Temple and Schur bounds for Fe₅ as a 5-site fragment of the triangular lattice

All 5 sites are Fe³⁺ (s = 5/2). H = Σ J Sᵢ·Sⱼ over 6 bonds (model values, cm⁻¹):
J = 24 on 3–5
J = 22 on 2–4, 3–4
J = 20 on 1–2, 1–3, 2–3
Bound E(S), the lowest energy of total spin S, and find the ground state's spin.

Bounds are rounded outwards (lower ones down, upper ones up), and the squared elements w and the terms of Schur's sum are rounded up. Errors and differences come from the printed numbers.

With S(…) summing spins, H is H₀ = 20 S(1,4)·S₂ + 20 S(1,2,4,5)·S₃ plus V = 2 S₂·S₄ + 2 S₃·S₄ + 4 S₃·S₅. If S(1,4), S(1,2,4) and S(1,2,4,5) have spins a, b and c, H₀ has Kambe's levels ε = −10 a(a+1) + 10 b(b+1) − 10 c(c+1) + 10 S(S+1) − 175. Piece by piece,
  2 S₄·S(2,3) ≥ −2×(5/2)×(5 + 1) = −30
  4 S₃·S₅ ≥ −4×(5/2)×(5/2 + 1) = −35
So V ≥ −30 − 35 = −65.

By Weyl, a sector's nth level is at least its nth ε − 65; ρ is this bound for n = 2. Its first Kambe state has ⟨H⟩ = η ≥ E, where each bond of V adds J × projection factors × the dot product of the groups it joins. V's squared elements w to other states follow from 6j symbols, and only nonzero ones are listed. Temple gives E ≥ η − Σw/(ρ − η) if η < ρ. The Schur complement gives E ≥ L if L < ρ and Σ w/(ε − 65 − L) ≤ η − L.

S = 5/2, 111 multiplets: (a, b, c) = (5, 5/2, 5) at ε = −600, (5, 7/2, 5) at −530, (5, 5/2, 4) at −500, (4, 5/2, 5) at −500, …
  η = −600 + 2×(1/2)×(−15) + 2×(3/7)×(−15) + 4×(1/2)×(−15) = −4605/7, between −657.85715 and −657.85714, and ρ = −595.
  To (5, 7/2, 5) at −530: w = 2²×675/784 < 3.4439
  To (5, 5/2, 4) at −500: w = (6×2 − 7×4)²×275/7056 < 9.9774
  To (4, 5/2, 5) at −500: w = (7×2 − 6×2)²×275/7056 < 0.1559
  To (4, 3/2, 4) at −450: w = 2²×3025/1944 < 6.2243
  To (5, 7/2, 4) at −430: w = 2²×25/2352 < 0.042518
  To (4, 7/2, 5) at −430: w = 2²×25/2352 < 0.042518
  To (4, 5/2, 4) at −400: w = 2²×3025/63504 < 0.19054
  To (4, 7/2, 4) at −330: w = 2²×25/190512 < 0.00052491
  Temple: E ≥ −657.85715 − 20.07760091/62.85714 ≥ −658.177.
  Schur: L = −658.066 works, as 3.4439/63.066 + 9.9774/93.066 + 0.1559/93.066 + 6.2243/143.066 + 0.042518/163.066 + 0.042518/163.066 + 0.19054/193.066 + 0.00052491/263.066 ≤ 0.05461 + 0.10721 + 0.00168 + 0.04351 + 0.00027 + 0.00027 + 0.00099 + 0.00001 = 0.20855 ≤ 0.20885.

S = 7/2, 120 multiplets: (a, b, c) = (5, 7/2, 6) at ε = −580, (5, 5/2, 5) at −530, (5, 9/2, 6) at −490, (4, 7/2, 6) at −480, …
  η = −580 + 2×(1/2)×(−23/2) + 2×(37/108)×(−35/2) + 4×(5/12)×(−35/2), between −632.657408 and −632.657407, and ρ = −595.
  To (5, 5/2, 5) at −530: w = 2²×975/704 < 5.53978
  To (5, 9/2, 6) at −490: w = 2²×15925/23328 < 2.73063
  To (4, 7/2, 6) at −480: w = (54×2 − 35×2)²×1/729 < 1.9808
  To (5, 7/2, 5) at −460: w = (37×2 − 63×4)²×325/513216 < 20.0643
  To (4, 5/2, 5) at −430: w = 2²×325/192 < 6.77084
  To (4, 9/2, 6) at −390: w = 2²×175/23328 < 0.0300069
  To (5, 9/2, 5) at −370: w = 2²×3185/513216 < 0.0248239
  To (4, 7/2, 5) at −360: w = 2²×325/8019 < 0.162115
  To (4, 9/2, 5) at −270: w = 2²×35/513216 < 0.00027279
  Temple: E ≥ −632.657408 − 37.30356859/37.657407 ≥ −633.649.
  Schur: L = −633.096 works, as 5.53978/38.096 + 2.73063/78.096 + 1.9808/88.096 + 20.0643/108.096 + 6.77084/138.096 + 0.0300069/178.096 + 0.0248239/198.096 + 0.162115/208.096 + 0.00027279/298.096 ≤ 0.145417 + 0.034966 + 0.022485 + 0.185616 + 0.04903 + 0.000169 + 0.000126 + 0.00078 + 0.000001 = 0.43859 ≤ 0.438592.

Diagonalization certifies −658.032767 ≤ E(5/2) ≤ −658.032766. Errors from that upper end, relative to η − E ≈ −657.85714 + 658.032766 = 0.175626, with Schur and Ritz keeping the lowest Kambe states exactly:
  Weyl: ≥ −665 (3967%)
  Temple: ≥ −658.177 (82%)
  1 state: ≥ −658.066 (19%), ≤ −657.85714 (100%)
  2 states: ≥ −658.057 (14%), ≤ −657.898 (77%)
  4 states: ≥ −658.0385 (3.3%), ≤ −657.990 (24%)
  5 states: ≥ −658.03305 (0.16%), ≤ −658.0309 (1.1%)
  10 states: ≥ −658.03299 (0.13%), ≤ −658.0311 (0.95%)
  17 states: ≥ −658.032770 (<0.01%), ≤ −658.032741 (0.014%)
Second-order perturbation theory, −657.85714 − 3.4439/70 − 9.9774/100 − 0.1559/100 − 6.2243/150 − 0.042518/170 − 0.042518/170 − 0.19054/200 − 0.00052491/270 ≈ −658.051, is too low by 10% of η − E.

For other spins Weyl gives E(3/2) ≥ −615 from (5, 5/2, 4), E(9/2) ≥ −605 from (5, 9/2, 7), E(1/2) ≥ −565 from (5, 5/2, 3), and no less for the rest. So S = 5/2 is lowest, by between −633.096 + 658.032766 = 24.936766 and −632.657407 + 658.032767 = 25.37536 cm⁻¹.